Weighted cluster bounds for the Kondo lattice model on the two-leg ladder with flux π at n = 1

Spin-½ electrons move on an infinite one-dimensional lattice with sites A and B in each cell. Each site i also has a localized spin ½, labelled i′. Each cell's bonds, with the far end's cell offset in brackets, are of two types:
  α: A–A(1), with t = 1; B–B(1), with t = −1
  β (rungs): A–B, with t = 2
Each site has three bonds.

  H = −Σ_bonds t T_ij + Σ_sites J_K S_i·S_i′,

with T_ij = Σ_σ (c†_iσ c_jσ + h.c.) and S_i the spin at i. Here J_K = 6. There is n = 1 electron per site, and e is the ground-state energy per site. How well do clusters of 2 to 5 sites, and stars, bound e from below?

Bounds are rounded outwards (lower ones down, upper ones up), and levels are rounded down unless marked “about”. Gaps and percentages come from the printed numbers.

Single bonds. Sharing each site's terms equally among its bonds writes H as a sum of two-site operators h.
  α, 2 per cell: h = −T_12 + 2(S_1·S_1′ + S_2·S_2′). With N = 0 to 4 electrons the lowest levels are 0, −0.5 − √3 ≥ −2.2321, −0.5 − 0.5√33 ≥ −3.3723, −0.5 − √3 ≥ −2.2321 and 0.
  β, 1 per cell: h = −2 T_12 + 2(S_1·S_1′ + S_2·S_2′). The levels are 0, −0.5 − √7 ≥ −3.1458, −4.6147, −0.5 − √7 ≥ −3.1458 and 0.
The minima add, so e ≥ [2 × (−3.3723) − 4.6147]/2 ≥ −5.6797.

Stars. Give each site its own terms and half of each of its bonds. Its neighbours then enter through a single orbital 2, with hopping ½√(Σt²).
  Σt² = 2 × 1² + 2², so h = −√1.5 T_12 + 6 S_1·S_1′, with lowest levels 0, −2.25 − 0.25√105 ≥ −4.8118, −4.8612, −2.25 − 0.25√105 ≥ −4.8118 and 0 for N = 0 to 4.
So e ≥ 2 × (−4.8612)/2 = −4.8612.

Upper bounds come from trial states. Uncorrelated sites, filled at random so as to minimize just the on-site terms, have energy −4.5. A Fermi sea among frozen local spins (hardly any net spin) gives e ≤ −2.86158. Matrix-product states of bond dimension 16, 40 and 100 give e ≤ −4.84366, −4.84768 and −4.84778. A gap is the distance from a lower bound to −4.84778, relative to the energy −4.5 + 4.84778 = 0.34778 gained over the uncorrelated sites.

Anderson's clusters. Averaging a ground state over the lattice's symmetries keeps its energy and gives equivalent terms equal means. All sites are equivalent. Symmetries may change signs of c, so within a type a hopping on a bond of opposite t counts with a minus sign. So if a cluster operator h has the same total coefficient, for each type of term, as one cell of H, then 2e = ⟨h⟩, which is at least the lowest level λ of h over all sectors of particle number and Sᶻ. Particle–hole symmetry makes a chemical potential unnecessary. A cluster's means refer to the lowest state of h, or to a mixture if there are several. The table gives the lower bound on e when each total is shared equally, and when the shares are optimized. Sites are named by position, so B1 is site B of cell 1.
row | sites | shape | bonds | largest sector | equal weights | optimized | gap | seconds
(a) | A0 B0 A1 | path | 1α 1β | 56 | −5.22186 | −4.98447 | 39% | <0.1
(b) | A0 B0 A1 B1 | 4-ring | 2α 2β | 346 | −4.97029 | −4.97029 | 35% | <0.1
(c) | A0 A1 B1 A2 | star | 2α 1β | 346 | −5.22956 | −4.85522 | 2.1% | 0.2
(d) | A0 B0 A1 B1 A2 | 4-ring, one dangling site | 3α 2β | 2252 | −4.99203 | −4.85359 | 1.7% | 4
With equal weights (c) and (d) each lose to some smaller cluster. Optimized, (c) with 4 sites beats every equal-weight row. At equal size, optimized (c) beats (b) despite having fewer bonds.

Number the sites as listed, from 1. Row (a) has bonds α 13, β 12. Its optimized weights round to
  h = −2 T_13 − 2 T_12 + 11.76 S_1·S_1′ + 0.12 S_2·S_2′ + 0.12 S_3·S_3′.
With 0, 1, 2, … electrons the lowest levels are about 0.00, −9.65, −9.89, −9.969, −9.89, −9.65, 0.00. The proved minimum gives e ≥ −9.96894/2 = −4.98447.

Row (c) has bonds α 12 24, β 23. In its certificate, h is the sum over rows of the coefficient times the average of the operators.
operators | equal share | mean at equal shares (uncertified) | optimized coefficient, rounded
S_i·S_i′, total 12:
  S_1·S_1′, S_4·S_4′ | 1/2 | −0.72 | 0.01
  S_2·S_2′ | 1/4 | −0.50 | 11.76
  S_3·S_3′ | 1/4 | −0.56 | 0.23
The terms that leave no choice add −2(T_12 + T_24)/2 − 2 T_23.
The levels are about 0.00, −9.45, −9.696, −9.707, −9.710, −9.707, −9.696, −9.45, 0.00. The proved minimum gives e ≥ −9.71045/2 ≥ −4.85523. A separate certificate, not shown, has less rounded coefficients, and its own minimum over all particle numbers gives −4.85522. Equal weights let ⟨S_2·S_2′⟩ exceed ⟨S_1·S_1′⟩ by 0.22, and the optimum brings both to about −0.68.

Reweighting (c) gains 0.37434, or 98% of its gap at equal weights.

The gap 0.00744 of (c) splits among the terms of H by the difference of their uncertified means (each T as on the first bond of its type):
term | coefficient per site | mean in the bound | in the best trial state | part of the gap
T_ij on α bonds | −1 | 0.24825 | 0.22776 | 0.0205
T_ij on β bonds | −1 | 0.50671 | 0.49439 | 0.0123
S_i·S_i′ | 6 | −0.68338 | −0.68761 | −0.0254

Result: −4.85359 ≤ e ≤ −4.84778, a gap of 1.7%. The lower bound comes from row (d), by a separate certificate that is not shown.